When does a Dirac level dive? Critical couplings of the softened and screened field (2 + r)/(2(r + 0.1)(1 + r)) in two dimensions

In the continuum in two dimensions (ħ = c = 1, unit mass), the radial Dirac equations are G′ + κG/r = (1 + E − V)F and F′ − κF/r = (1 − E + V)G. Here V = −ζf, with f = (2 + r)/(2(r + 0.1)(1 + r)). For κ = −1/2, 1/2 and −3/2, bound the ζ at which the lowest level reaches the lower continuum, E = −1. Errors are relative to that ζ.

Bounds are rounded outwards (lower ones down, upper ones up). Errors come from the printed numbers.

At E = −1, eliminating F leaves the form ∫[(G′ + κG/r)²/(ζf) + (2 − ζf)G²] dr, which is positive until the level dives. Completing the square with any y(r) gives ζ ≥ inf L, where L = (2 + y′ − 2κy/r)/((1 + y²)f). Setting the form to zero for a trial G, with averages in G², gives ζ ≤ (1 + √(1 + PK))/P, with P = ⟨f⟩ and K = ⟨(G′/G + κ/r)²/f⟩. From a simple start, and with coefficients from convex optimization, each step adds the term that does best and can be rounded and proved in interval arithmetic, with near ties going to the shorter formula. A few of the others, picked by rank, are compared with it, using unrounded and uncertified optima. The tables give L at a few radii, the lower bound's error, and the time to round and prove it. Errors are measured from the middle of a validated node count's interval.

Take κ = −1/2.
1. With y = 0.7, L = (2 + 0.7/r)/(1.49f) ≥ 1.19, tightest at r ≈ 0.16.
2. Adding ln(1 + 10r) removes 94% of the error. That gain would be 97% as large with r/(0.5 + r) and 58% with r/(0.1 + r). With y = 0.03 + 0.61 ln(1 + 10r), y′ + y/r = 0.03/r + 0.61 ln(1 + 10r)/r + 6.1/(1 + 10r) and L ≥ 1.649, tightest at r ≈ 0.29.
3. Adding e^(−5r) removes 86% of the error. That gain would be 80% as large with r e^(−2r) and 9.2% with r/√(0.01 + r²). With y = −0.42 + 0.8864 ln(1 + 10r) + 0.4334e^(−5r), y′ + y/r = −0.42/r + 0.8864(ln(1 + 10r)/r + 10/(1 + 10r)) + 0.4334(1/r − 5)e^(−5r) and L ≥ 1.6754, tightest at r ≈ 0.031, 0.20 and 0.71.
A node count gives 1.67987 < ζ < 1.67988.
step | L(0.02) | L(0.078) | L(0.21) | L(0.51) | L(1) | error | time
1 | 3.01 | 1.36 | 1.22 | 1.66 | 2.66 | 29% | 10 ms
2 | 1.681 | 1.664 | 1.653 | 1.678 | 1.839 | 1.8% | 60 ms
3 | 1.6804 | 1.6801 | 1.6755 | 1.6776 | 1.6841 | 0.27% | 0.1 s
G = √r e^(−3.2r) has P ≈ 2.88087 and K = ⟨3.2²/f⟩ ≈ 4.93401, so ζ ≤ 1.702 (1.3%).

Take κ = 1/2.
1. With y = −0.7, L = (2 + 0.7/r)/(1.49f) ≥ 1.19, tightest at r ≈ 0.16.
2. Adding 1/√r removes 89% of the error. That gain would be 91% as large with r/(0.05 + r). With y = 1 − 0.7/√r, y′ − y/r = −1/r + 1.05/r^(3/2) and L ≥ 2.1, tightest at r ≈ 0.060 and 0.38.
3. Adding r/(0.05 + r) removes 67% of the error. That gain would be 68% as large with r e^(−20r). With y = 7 − 1.47/√r − 5.33r/(0.05 + r), y′ − y/r = −7/r + 2.205/r^(3/2) + 2132r/(1 + 20r)² and L ≥ 2.175, tightest at r ≈ 0.12 and 0.42.
A node count gives 2.21229 < ζ < 2.21230.
step | L(0.01) | L(0.069) | L(0.19) | L(0.48) | L(1) | error | time
1 | 5.34 | 1.42 | 1.20 | 1.61 | 2.66 | 46% | 20 ms
2 | 2.84 | 2.10 | 2.17 | 2.13 | 2.76 | 5.1% | 80 ms
3 | 2.250 | 2.188 | 2.185 | 2.178 | 2.480 | 1.7% | 0.1 s
G = r^(3/2) e^(−5.2r) has P ≈ 2.13191 and K = ⟨(2/r − 5.2)²/f⟩ ≈ 6.71989, so ζ ≤ 2.306 (4.2%). G = r^(5/2) e^(−12r^(1/3)) has P ≈ 2.00336 and K = ⟨(3/r − 4/r^(2/3))²/f⟩ ≈ 5.41031, so ζ ≤ 2.2167 (0.20%).

Take κ = −3/2.
1. With y = 0.8, L = (2 + 2.4/r)/(1.64f) ≥ 2.74, tightest at r ≈ 0.27.
2. Adding ln(1 + 5r) removes 97% of the error. That gain would be 97% as large with r/(0.5 + r). With y = 0.15 + 0.761 ln(1 + 5r), y′ + 3y/r = 0.45/r + 0.761(3 ln(1 + 5r)/r + 5/(1 + 5r)) and L ≥ 3.151, tightest at r ≈ 0.15 and 0.50.
3. Adding e^(−20r) removes 59% of the error. That gain would be 81% as large with r/(1 + r²). With y = 0.145 + 0.7592 ln(1 + 5r) − 0.126e^(−20r), y′ + 3y/r = 0.435/r + 0.7592(3 ln(1 + 5r)/r + 5/(1 + 5r)) + 0.126(20 − 3/r)e^(−20r) and L ≥ 3.1594, tightest at r ≈ 0.064, 0.14 and 0.45.
A node count gives 3.16513 < ζ < 3.16514.
step | L(0.06) | L(0.15) | L(0.3) | L(0.57) | L(1) | error | time
1 | 4.22 | 2.94 | 2.76 | 3.10 | 3.93 | 13% | 10 ms
2 | 3.288 | 3.151 | 3.157 | 3.153 | 3.198 | 0.45% | 40 ms
3 | 3.1600 | 3.1595 | 3.1612 | 3.1618 | 3.2103 | 0.18% | 0.1 s
G = r^(3/2) e^(−5.6r) has P ≈ 2.26203 and K = ⟨5.6²/f⟩ ≈ 16.7825, so ζ ≤ 3.202 (1.2%). G = r² e^(−8.1√r) has P ≈ 2.15938 and K = ⟨(0.5/r − 4.05/√r)²/f⟩ ≈ 15.3519, so ζ ≤ 3.1694 (0.13%).

The local and trial bounds alone prove that κ = −1/2 dives before κ = 1/2, and prove that κ = 1/2 dives before κ = −3/2.